A parabolic quantum dot with Dresselhaus coupling in a magnetic field

An electron in the continuum plane has H = ½π² + ½r² + 0.75(σ_xπ_x − σ_yπ_y) + σ_z, with π = p + 0.75(−y, x) for a field B = 1.5, Pauli matrices σ and ħ = m = e = 1. Enclose E, the second level with J = L_z − σ_z/2 = 3/2.

Bounds, including intermediate ones, are rounded outwards (lower ones down, upper ones up). Relative gaps and percentages come from the printed numbers.

The Fock–Darwin frequencies are Ω = √(1 + 0.5625) = 1.25 and Ω ± B/2 = 2 and 0.5. With n₊ and n₋ circular quanta, L_z = n₊ − n₋ and the energy is 1.25 + 2n₊ + ½n₋ + σ_z. The coupling raises n₊ while turning ↓ to ↑, with the squared element (0.75·2)²(n₊ + 1)/1.25 = 1.8(n₊ + 1), and raises n₋ while turning ↑ to ↓, with 0.1125(n₋ + 1). The sector is a chain with energies aᵢ and bonds bᵢ from i to i + 1:
i | n₊, n₋, spin | aᵢ | bᵢ²
0 | 1, 0, ↓ | 2.25 | 3.6
1 | 2, 0, ↑ | 6.25 | 0.1125
2 | 2, 1, ↓ | 4.75 | 5.4
3 | 3, 1, ↑ | 8.75 | 0.225
4 | 3, 2, ↓ | 7.25 | 7.2
5 | 4, 2, ↑ | 11.25 | 0.3375
6 | 4, 3, ↓ | 9.75 | 9
7 | 5, 3, ↑ | 13.75 | 0.45
8 | 5, 4, ↓ | 12.25 | 10.8
9 | 6, 4, ↑ | 16.25 | 0.5625

Cutting the chain gives upper bounds. For lower bounds, Cauchy–Schwarz trades each bond b of the tail for shifts −w and −b²/w of its two sites. If the tail then stays above ε, there are at most as many levels below ε as negative pivots dᵢ = aᵢ − ε − bᵢ²/dᵢ₊₁.

Keep 4 sites, with w alternating between 0.086 and 0.96 from b₃ on. Site 4 becomes 7.25 − 0.96 − 0.225/0.086 ≥ 3.673, and site 5 becomes 11.25 − 0.086 − 7.2/0.96 ≥ 3.664. Every two sites these rise by 1.2 and 0.63. At ε = 3.651:
  d₃ = 5.099 − 0.086 ≈ 5.013
  d₂ = 1.099 − 5.4/5.013 ≈ 0.0218007
  d₁ = 2.599 − 0.1125/0.0218007 ≈ −2.5614
  d₀ = −1.401 + 3.6/2.5614 ≈ 0.0045
With one negative pivot, E ≥ 3.651. The plain cut at ε = 3.666 has
  d₃ = 5.084
  d₂ = 1.084 − 5.4/5.084 ≈ 0.021844
  d₁ = 2.584 − 0.1125/0.021844 ≈ −2.566
  d₀ = −1.416 + 3.6/2.566 ≈ −0.013
With two negative pivots, E ≤ 3.666.

Keep 8 sites, with w alternating between 0.059 and 0.87 from b₇ on. Site 8 becomes 12.25 − 0.87 − 0.45/0.059 ≥ 3.752881355, and site 9 becomes 16.25 − 0.059 − 10.8/0.87 ≥ 3.777206896. Every two sites these rise by 0.59 and 0.43. At ε = 3.651181321:
  d₇ = 10.098818679 − 0.059 ≈ 10.03981868
  d₆ = 6.098818679 − 9/10.03981868 ≈ 5.202388147
  d₅ = 7.598818679 − 0.3375/5.202388147 ≈ 7.5339446268
  d₄ = 3.598818679 − 7.2/7.5339446268 ≈ 2.64314401
  d₃ = 5.098818679 − 0.225/2.64314401 ≈ 5.013692784
  d₂ = 1.098818679 − 5.4/5.013692784 ≈ 0.0217682428
  d₁ = 2.598818679 − 0.1125/0.0217682428 ≈ −2.56926039
  d₀ = −1.401181321 + 3.6/2.56926039 ≈ 0.00000013
With one negative pivot, E ≥ 3.651181321. The plain cut at ε = 3.651181369 has
  d₇ = 10.098818631
  d₆ = 6.098818631 − 9/10.0988186 ≈ 5.20762528
  d₅ = 7.598818631 − 0.3375/5.20762528 ≈ 7.5340098205
  d₄ = 3.598818631 − 7.2/7.5340098205 ≈ 2.6431522367
  d₃ = 5.098818631 − 0.225/2.6431522367 ≈ 5.01369300075
  d₂ = 1.098818631 − 5.4/5.01369300075 ≈ 0.02176824136
  d₁ = 2.598818631 − 0.1125/0.02176824136 ≈ −2.56926078
  d₀ = −1.401181369 + 3.6/2.56926078 ≈ −0.00000013
With two negative pivots, E ≤ 3.651181369.

In exact arithmetic, with gaps relative to the oscillator energy 1.25:
sites | first w | lower | upper | relative gap | seconds
2 | 0.76 | 3.4 | 7.1 | 3.0 | 0.03
3 | 1.1 | 3.6 | 4.8 | 0.96 | 0.04
4 | 0.086 | 3.651 | 3.666 | 0.012 | 0.04
5 | 0.96 | 3.6511 | 3.6552 | 0.0033 | 0.04
6 | 0.065 | 3.651181 | 3.651227 | 3.7e-5 | 0.05
8 | 0.059 | 3.651181321 | 3.651181369 | 3.8e-8 | 0.04

The eigenstate's weights on sites 0 to 7 are about 0.00626, 0.00341, 0.81000, 0.17401, 0.00560, 7.1e-4, 8.9e-6 and 7.9e-7 (uncertified). They give ⟨σ_z⟩ ≈ −0.644. Second-order perturbation theory from site 2 gives 4.75 − 0.1125/1.5 − 5.4/4 ≈ 3.325, which is below the best lower bound by 26% of 1.25.

The lowest level at six values of J:
J | without the coupling | lower | upper
3/2 | 2.25 | 1.48700 | 1.48701
1/2 | 0.25 | −0.16235 | −0.16234
−1/2 | 0.75 | 0.28155 | 0.28156
−3/2 | 1.25 | 0.72837 | 0.72838
−5/2 | 1.75 | 1.17769 | 1.17770
−7/2 | 2.25 | 1.62918 | 1.62919
Of these, J = 1/2 is the lowest.